⁵⁰Cr in the s1/2–d3/2–f7/2 shell model with a surface delta force

⁵⁰Cr is modelled as ten protons and twelve neutrons outside an inert ²⁸Si core, in the finite basis of the orbits 1s1/2, 0d3/2 and 0f7/2 at ε = 0, 1.3 and 3.6 MeV. They interact only through the surface delta force −4πA δ(Ω₁₂), with all radial integrals set to 1 and A = 0.5 MeV for pairs of isospin 0 and 0.7 MeV for isospin 1. Bound the ground-state energy E, the lowest of 8,657 levels.

Bounds are rounded outwards (lower ones down, upper ones up). Gaps come from the printed numbers.

Some diagonal elements of the interaction V, in MeV:
d3/2–d3/2, J = 0…3: −1.40, −0.60, −0.28, −0.60
d3/2–f7/2, J = 2…5: −1.71, −0.57, −0.38, −0.73 (T = 0) and 0, −0.27, 0, −0.85 (T = 1)
f7/2–f7/2, J = 0…7: −2.80, −1.05, −0.67, −0.49, −0.33, −0.47, −0.16, −0.82
Between J = 0 pairs in s1/2, d3/2, f7/2, V ≈ [−0.70, −0.99, −1.40; −0.99, −1.40, −1.98; −1.40, −1.98, −2.80].

Average over all determinants of protons (s1/2)² (d3/2)⁴ (f7/2)⁴, neutrons (s1/2)² (d3/2)⁴ (f7/2)⁶. Pair counts times means of the unrounded V, isospin 0 then 1, are 3·(−0.5000) + 3·(−0.7000) for s1/2–s1/2, 8·(−0.7500) + 24·(−0.3500) for s1/2–d3/2, 10·(−0.7500) + 30·(−0.3500) for s1/2–f7/2, 10·(−0.6000) + 18·(−0.4667) for d3/2–d3/2, 20·(−0.7500) + 60·(−0.3500) for d3/2–f7/2 and 13.5·(−0.6667) + 31.5·(−0.4000) for f7/2–f7/2. With Σε = 46.4, this centroid, which E can't exceed, is about −61.60.

H is the sum over 231 pairs of V + (ε₁ + ε₂)/21, whose lowest eigenvalues, with their (J, T), are at least −4.673 (0⁺, 1), −2.085 (1⁺, 0), −1.481 (2⁻, 0), −1.321 (2⁺, 1), −1.147 (4⁻, 0), −0.881 (3⁻, 1), −0.810 (1⁺, 0), −0.795 (3⁻, 0) and −0.616 (5⁻, 1). So E ≥ 231·(−4.673) ≥ −1079.47. By Yang's bound one pair state holds at most 22·8/(2·28) = 22/7 pairs, so filling the multiplets gives E ≥ (66/7)·(−4.673) + (66/7)·(−2.085) + (110/7)·(−1.481) + (330/7)·(−1.321) + (198/7)·(−1.147) + 66·(−0.881) + (66/7)·(−0.810) + 22·(−0.795) + (165/7)·(−0.616) ≥ −279.51.

Minimizing ⟨H⟩ over two-body density matrices that obey necessary conditions gives a lower bound. Coupled to good angular momentum, the matrix has 47 entries, with ⟨T²⟩ ≥ 2. D, Q and G require ⟨O†O⟩ ≥ 0 for O = aa, a†a† and a†a, and T1 and T2 require ⟨O†O + OO†⟩ ≥ 0 for a†a†a† and a†a†a, in blocks labelled by the rank, parity and isospin of O. Where a row's optimum clearly violates a block not yet imposed, one is named. The last row gives up isospin averaging, to fix exactly Z = 10 valence protons.
conditions | blocks, largest size | E ≥ | gap | violated eigenvalue | time
D | 18, 4 | −1079.34 | 10986% | G(1⁺, 0): −17 | 20 ms
DQ | 36, 4 | −121.79 | 556% | G(1⁺, 0): −1.0 | 30 ms
DG | 42, 5 | −77.94 | 78% | Q(3⁻, 0): −0.35 | 60 ms
DQG | 60, 5 | −73.61 | 31% | T2(9/2⁻, 1/2): −0.070 | 50 ms
+T1 | 93, 13 | −73.61 | 31% | T2(9/2⁻, 1/2): −0.070 | 0.1 s
+T2 | 132, 38 | −71.55 | 8.4% | – | 0.6 s
+sharp Z | 144, 76 | −71.04 | 2.8% | – | 6 s
From above, Hartree–Fock (0.2 s) gives −64.54 and diagonalization in the better parity sector (4,353 states, 1 s) gives −70.78. So −71.04 ≤ E ≤ −70.78 MeV, with the lower bound from the +sharp Z row, whose own certificate isn't printed. Gaps to that upper bound are shares of 9.18 MeV, the trial state's gain below the centroid.

In the trial state, the DQG certificate's squares make up its gap of 2.83 MeV (Q 51%, G 49%). Of its 24 G blocks, these matter most. Listed, from unrounded values, are the lowest eigenvalue at the DQ optimum, the MeV lost if the block is dropped, its squares' value in the trial state, and the main transitions in its leading square.
block | eigenvalue | loss | value | transitions
(1⁺, 0) | −1.01 | 3.8 | 0.08 | 37% d3/2→d3/2, 27% f7/2→f7/2, 16% s1/2→s1/2
(3⁺, 0) | −1.01 | 2.0 | 0.05 | 98% f7/2→f7/2
(5⁺, 0) | −1.01 | 1.2 | 0.08 | 100% f7/2→f7/2
(3⁻, 0) | −0.83 | 0.66 | 0.09 | 56% f7/2→s1/2, 19% f7/2→d3/2, 16% s1/2→f7/2
(1⁺, 1) | −0.17 | 0.37 | 0.89 | 39% f7/2→f7/2, 23% d3/2→d3/2, 16% s1/2→s1/2
(2⁻, 0) | −0.83 | 0.26 | 0.04 | 74% f7/2→d3/2, 26% d3/2→f7/2
(5⁻, 0) | −0.83 | 0.20 | 0.06 | 68% f7/2→d3/2, 32% d3/2→f7/2
(7⁺, 0) | −1.01 | 0.18 | 0.04 | 100% f7/2→f7/2

The orbits' occupations (uncertified), and the number of pairs in the fullest J = 0 isotriplet, with I the total spin:
optimum | s1/2 | d3/2 | f7/2 | pairs | ⟨I²⟩
DQ | 3.42 | 6.61 | 11.97 | 16.66 | −276.6
DQG | 3.73 | 7.06 | 11.22 | 4.22 | 0.02
+T1 | 3.73 | 7.06 | 11.22 | 4.22 | 0.02
+T2 | 3.77 | 7.25 | 10.98 | 4.05 | 1.4
Hartree–Fock | 4.00 | 8.00 | 10.00 | 3.00 | 19.0
diagonalization | 3.81 | 7.35 | 10.85 | 4.11 | 0

Neighbouring nuclei, with the same H, have these two lower bounds and upper bound:
nucleus | DQG | +T2, proton number fixed exactly | E ≤
⁴⁸Cr | −65.85 | −62.12 | −61.73
⁴⁹Cr | −69.94 | −66.64 | −64.33
⁵⁰Cr | −73.61 | −71.04 | −70.78
⁵¹Cr | −76.88 | −74.32 | −73.30
Removing a neutron from ⁵⁰Cr changes E by 4.14 to 6.71 MeV. E(⁴⁹Cr) + E(⁵¹Cr) − 2E(⁵⁰Cr) is between 0.60 and 4.45, so ⁵⁰Cr lies below its neighbours' mean.